A particle in a wavy disc with the harmonics 2 and 4

A hard wall follows (ρ cos t, ρ sin t), with ρ = 1 + 0.15 cos 2t + 0.05 cos 4t. Bound the lowest eigenvalue λ of the continuum −∇² inside.

Bounds, including those on the sums u and v, are rounded outwards (lower ones down, upper ones up). Percentages come from the printed bounds.

The area is 1.0125π, so Faber–Krahn gives λ ≥ 5.711. In polar coordinates, these two sums solve −∇²ψ = k²ψ exactly, for k = 2.43 and 2.47:

u = J₀(2.43r) + 0.4 J₂(2.43r) cos 2θ + 0.76 J₄(2.43r) cos 4θ − 5 J₆(2.43r) cos 6θ
v = J₀(2.47r) + 0.38 J₂(2.47r) cos 2θ + 0.73 J₄(2.47r) cos 4θ − 4.8 J₆(2.47r) cos 6θ

Along the part of the wall that symmetry doesn't repeat, with each term rounded to three decimals and left out if that gives zero:

t | r | u on the wall | v on the wall
0° | 1.200 | −0.230 + 0.194 + 0.092 − 0.049 = 0.007 | −0.248 + 0.184 + 0.093 − 0.051 = −0.022
7.5° | 1.188 | −0.220 + 0.186 + 0.077 − 0.033 = 0.010 | −0.237 + 0.178 + 0.078 − 0.034 = −0.015
15° | 1.155 | −0.188 + 0.166 + 0.041 = 0.019 | −0.206 + 0.158 + 0.041 = −0.007
22.5° | 1.106 | −0.137 + 0.132 + 0.022 = 0.017 | −0.156 + 0.127 + 0.023 = −0.006
30° | 1.050 | −0.074 + 0.091 − 0.030 + 0.024 = 0.011 | −0.094 + 0.087 − 0.030 + 0.025 = −0.012
37.5° | 0.996 | −0.007 + 0.045 − 0.043 + 0.012 = 0.007 | −0.028 + 0.043 − 0.044 + 0.013 = −0.016
45° | 0.950 | 0.051 − 0.043 = 0.008 | 0.031 − 0.043 = −0.012
52.5° | 0.918 | 0.094 − 0.042 − 0.033 − 0.008 = 0.011 | 0.073 − 0.040 − 0.033 − 0.008 = −0.008
60° | 0.900 | 0.118 − 0.078 − 0.018 − 0.010 = 0.012 | 0.098 − 0.076 − 0.018 − 0.011 = −0.007
67.5° | 0.894 | 0.126 − 0.110 − 0.007 = 0.009 | 0.106 − 0.107 − 0.007 = −0.008
75° | 0.895 | 0.124 − 0.135 + 0.017 = 0.006 | 0.104 − 0.131 + 0.018 = −0.009
82.5° | 0.898 | 0.120 − 0.151 + 0.031 + 0.007 = 0.007 | 0.100 − 0.146 + 0.031 + 0.007 = −0.008
90° | 0.900 | 0.118 − 0.157 + 0.035 + 0.010 = 0.006 | 0.098 − 0.152 + 0.036 + 0.011 = −0.007

A fine grid with a bound on the second derivative proves u ≥ 0.0058 and v ≤ −0.0050 on the whole wall. As v(0) = 1, a nodal domain of v lies inside, so λ ≤ 2.47² = 6.1009. If u were negative somewhere inside, that nodal domain would have the level 2.43², and so by Faber–Krahn an area of at least 0.9793π. For r ≤ 0.2, |Jₘ(x)| ≤ (x/2)ᵐ/m! gives u ≥ J₀(0.486) − 0.012 > 0. The remaining area 0.9725π is too small. So u is positive, and by Barta λ ≥ 2.43² = 5.9049. Linear programs for the coefficients, which must leave a margin for the gaps in the grid, give:

highest order | lower | upper | gap/upper | time
0 | 4.01 | 7.25 | 45% | 0.1 s
2 | 5.55 | 6.41 | 13% | 0.2 s
4 | 5.81 | 6.19 | 6.1% | 0.2 s
8 | 5.988 | 6.015 | 0.45% | 0.3 s
14 | 6.0002 | 6.0032 | 0.050% | 0.5 s
22 | 6.0011 | 6.0023 | 0.020% | 0.8 s

The best lower bound, 6.0011, beats Faber–Krahn by 5.1%.